The magnetization curve of a spin-½ Heisenberg strip with two sites, one square and four pentagons per cell

Each cell n ∈ ℤ has spins aₙ and bₙ of length ½ (ħ = 1), and

H = H₀ − h Sᶻ_total, with H₀ = Σₙ [aₙ·aₙ₊₁ + aₙ·bₙ₊₁ + bₙ·aₙ₊₂ + bₙ·bₙ₊₂].

Bound M, the ground state's Sᶻ per cell, for h ≥ 0.

Bounds on energies, M and h are rounded outwards (lower ones down, upper ones up). Widths come from the printed bounds.

Let e(h) be the ground-state energy per cell. At h = 3, the translates of

K = a₂·a₃ + a₂·b₃ + b₁·a₃ + b₁·b₃ − 1.5 aᶻ₂ − 1.5 aᶻ₃ − 1.5 bᶻ₁ − 1.5 bᶻ₃

add up to H. The cluster also holds b₂, which this operator leaves free but the sectors count. The lowest sectors of K begin at −2 for total Sᶻ = −½ (10 states), −2.5 for ½ (10), −2.5 for 3/2 (5) and −2 for 5/2 (1). So e(3) ≥ −2.5.

Below, L ≤ e comes in the same way from clusters of up to nine spins, with the best added operator that cancels between translates. These are separate certificates, which are not printed, and L(3) = −2.123 improves on the bound from K. A matrix-product state with ⟨H₀⟩ ≤ ε and magnetization m (both rounded safely) gives e ≤ U = ε − hm, rounded up. Reversing all spins shows that M ≥ 0 for h > 0. A ground state at h is a trial state at h′, so (h′ − h)M ≤ U(h) − L(h′), and the best h′ on each side gives the last column. A cluster certificate proves M = 1 for h > 3.544.

h | ε | m | U | L | proved M
0 | −1.1314 | 0 | −1.1314 | −1.237 | within ±0.20
0.3 | −1.1229 | 0.0523 | −1.1385 | −1.244 | 0 to 0.26
0.6 | −1.098 | 0.1075 | −1.1625 | −1.268 | 0 to 0.32
0.9 | −1.0556 | 0.164 | −1.2032 | −1.31 | 0 to 0.38
1.2 | −0.9616 | 0.25 | −1.2616 | −1.37 | 0.02 to 0.43
1.5 | −0.9009 | 0.2917 | −1.3384 | −1.447 | 0.07 to 0.49
1.8 | −0.7725 | 0.3693 | −1.4372 | −1.539 | 0.14 to 0.56
2.1 | −0.5139 | 0.4999 | −1.5636 | −1.65 | 0.21 to 0.63
2.4 | −0.5138 | 0.5 | −1.7138 | −1.777 | 0.29 to 0.69
2.7 | −0.0814 | 0.6666 | −1.8812 | −1.94 | 0.38 to 0.79
3 | 0.1636 | 0.75 | −2.0864 | −2.123 | 0.51 to 0.86
3.3 | 0.4955 | 0.8538 | −2.322 | −2.353 | 0.66 to 0.93
3.6 | 1 | 1 | −2.6 | −2.6 | 1

The trial states stay at m ≈ 1/2 (1/2 of saturation) from h = 2.1 to 2.4, but with U − L up to 0.0864 there, M is held only loosely. The trial state at h = 2.4 has, averaged over n, ⟨aᶻₙ⟩ = 0.269, ⟨bᶻₙ⟩ = 0.231, ⟨aₙ·aₙ₊₁⟩ = −0.039, ⟨aₙ·bₙ₊₁⟩ = −0.173, ⟨bₙ·aₙ₊₂⟩ = −0.173 and ⟨bₙ·bₙ₊₂⟩ = −0.128.

At h = 2.4, the rows 1.5 and 3 give (−1.447 + 1.7138)/0.9 ≤ M ≤ (−1.7138 + 2.123)/0.6. That interval depends on the cluster (a run of sites in the order a₁, b₁, a₂, …) as follows. The row b₁…b₃ beats the −2.5 of K on the same cluster, because K has only simple weights and no other added operator.

best of up to three clusters of each length, by the sum of both L | L(1.5) | L(3) | M(2.4) | width, as a part of saturation | time
b₁…b₃ | −1.693 | −2.211 | 0.02 to 0.83 | 81% | 0.08 s
a₁…b₃ | −1.667 | −2.182 | 0.05 to 0.79 | 74% | 0.1 s
b₁…b₄ | −1.54 | −2.152 | 0.19 to 0.74 | 55% | 0.1 s
a₁…b₄ | −1.491 | −2.146 | 0.24 to 0.73 | 49% | 0.4 s
first table (up to 9 spins) | −1.447 | −2.123 | 0.29 to 0.69 | 40% | 3 s

The rounded table can't prove an exactly flat plateau, but it limits how wide one can be. A state of magnetization M has ⟨H₀⟩ ≥ L + hM for every row of the first table. To be a ground state it must lie at or below every trial energy, which is possible only between the fields listed here for chosen values of M.

M | ⟨H₀⟩ ≥ | lowest h | highest h
0 | −1.237 | 0 | (−0.9616 + 1.237)/0.25 ≤ 1.11
1/2 | −0.577 | (−0.577 + 0.9009)/(0.5 − 0.2917) ≥ 1.55 | (0.1636 + 0.577)/(0.75 − 0.5) ≤ 2.97